Two electrons in an elliptic quantum dot in a magnetic field

Two electrons in a trap with frequencies 1 and 3, and a magnetic field of cyclotron frequency 1, have the relative Hamiltonian H = p² + ¼[1.25x² + 9.25y²] − 0.5L + λ/r on ℝ², in oscillator units, with λ = 9 and L the angular momentum. E₁ ≤ E₂ ≤ … are its triplet levels that are odd under inversion.

Bounds, including ρ, are rounded outwards (lower ones down, upper ones up), and the starting bound on E₉ is lowered by a further 0.001. Gaps come from the printed numbers.

At λ = 0 the modes have frequencies ½[√(4² + 1²) ∓ √(2² + 1²)], so the levels 0.943519(i + ½) + 3.179587(j + ½), with i + j odd, begin with 3.0051 at (1, 0), 4.8921 at (3, 0), 5.2411 at (0, 1), 6.7791 at (5, 0), 7.1282 at (2, 1), 8.6662 at (7, 0), 9.0152 at (4, 1), 9.3642 at (1, 2) and 10.5532 at (9, 0). The tangent 9/r ≥ 13.5/2.77 − 4.5r²/2.77³ takes 0.846902 off each squared trap frequency, leaving modes 0.36894 and 3.02821. So E₁ ≥ 6.941 from 4.87365 + 1.5 × 0.36894 + 0.5 × 3.02821 and E₂ ≥ 7.679 from 4.87365 + 3.5 × 0.36894 + 0.5 × 3.02821.

Trial functions are rᵏ exp(ilθ) exp(−0.45r²), with θ the angle from the x axis and |l| ≤ k ≤ D. H sends rᵏ to (l² − k²)rᵏ⁻² + λrᵏ⁻¹ + (1.8k + 1.8 − 0.5l)rᵏ + (1.5025 − 2 cos²θ)rᵏ⁺², and between l = −1, 1 and 3, cos²θ has diagonal 1/2, 1/2, 1/2 and couplings 1/4 and 1/4.

Levels rise with λ, and if Eₙ₊₁ ≥ ρ, a state with mean η < ρ and variance σ² proves Eₙ ≥ η − σ²/(ρ − η). So start from E₉ ≥ 10.552, and raise λ while the Ritz value of E₈ (D = 28) stays under that.
λ | Ritz values just below η | η − σ²/(ρ − η) | from here on
2 | 7.73, 8.25, 9.51, 9.95 | 10.4954 − (3.5×10⁻⁵)/(10.552 − 10.4954) | E₈ ≥ 10.494
3 | 7.60, 8.20, 8.82, 9.92 | 10.4094 − 0.00023/(10.494 − 10.4094) | E₇ ≥ 10.406
4 | 6.97, 8.20, 8.67, 9.38 | 10.32815 − 0.00181/(10.406 − 10.32815) | E₆ ≥ 10.304
5.5 | 6.06, 7.66, 8.97, 9.34 | 10.2145 − (6.4×10⁻⁶)/(10.304 − 10.2145) | E₅ ≥ 10.214
7.5 | 6.91, 8.50, 9.85 | 10.1818 − 0.00040/(10.214 − 10.1818) | E₄ ≥ 10.169
8 | 7.11, 8.70 | 10.0503 − (6.8×10⁻⁵)/(10.169 − 10.0503) | E₃ ≥ 10.049

At λ = 9, take ρ = 10.049. On the lowest two Ritz vectors, each negative eigenvalue μ of H − ρ against (H − ρ)² gives one of Lehmann's lower bounds ρ + 1/μ, from E₂ down. E₁'s gap is relative to its Coulomb shift 4.49.
D | functions | E₂ | E₁ | σ² for E₁ | gap | time
4 | 12 | [7.29, 11.45] | ≤ 8.209 | 2.7 | – | 10 ms
6 | 24 | [7.61, 10.15] | ≤ 7.751 | 1.3 | – | 10 ms
8 | 40 | [7.69, 9.58] | [4.20, 7.59] | 0.62 | 76% | 20 ms
12 | 84 | [8.37, 9.17] | [7.439, 7.503] | 0.084 | 1.4% | 50 ms
16 | 144 | [8.96, 9.10] | [7.4930, 7.4958] | 0.0063 | 0.062% | 90 ms
24 | 312 | [9.08336, 9.08400] | [7.4953618, 7.4953667] | 1.2×10⁻⁵ | 0.00011% | 0.22 s
32 | 544 | [9.0839752, 9.0839764] | [7.495366213, 7.495366218] | 1.1×10⁻⁸ | 1.1×10⁻⁷% | 0.49 s
For E₁ alone, ρ = 7.679 would have served too. E₁'s trial state has weights 0.0004, 0.0041, 0.0322, 0.1610, 0.3473, 0.2772, 0.1240, 0.0401, 0.0106, 0.0024, 0.0005 in l = −7, −5, −3, −1, 1, 3, 5, 7, 9, 11, 13, and under 0.0001 in each other l.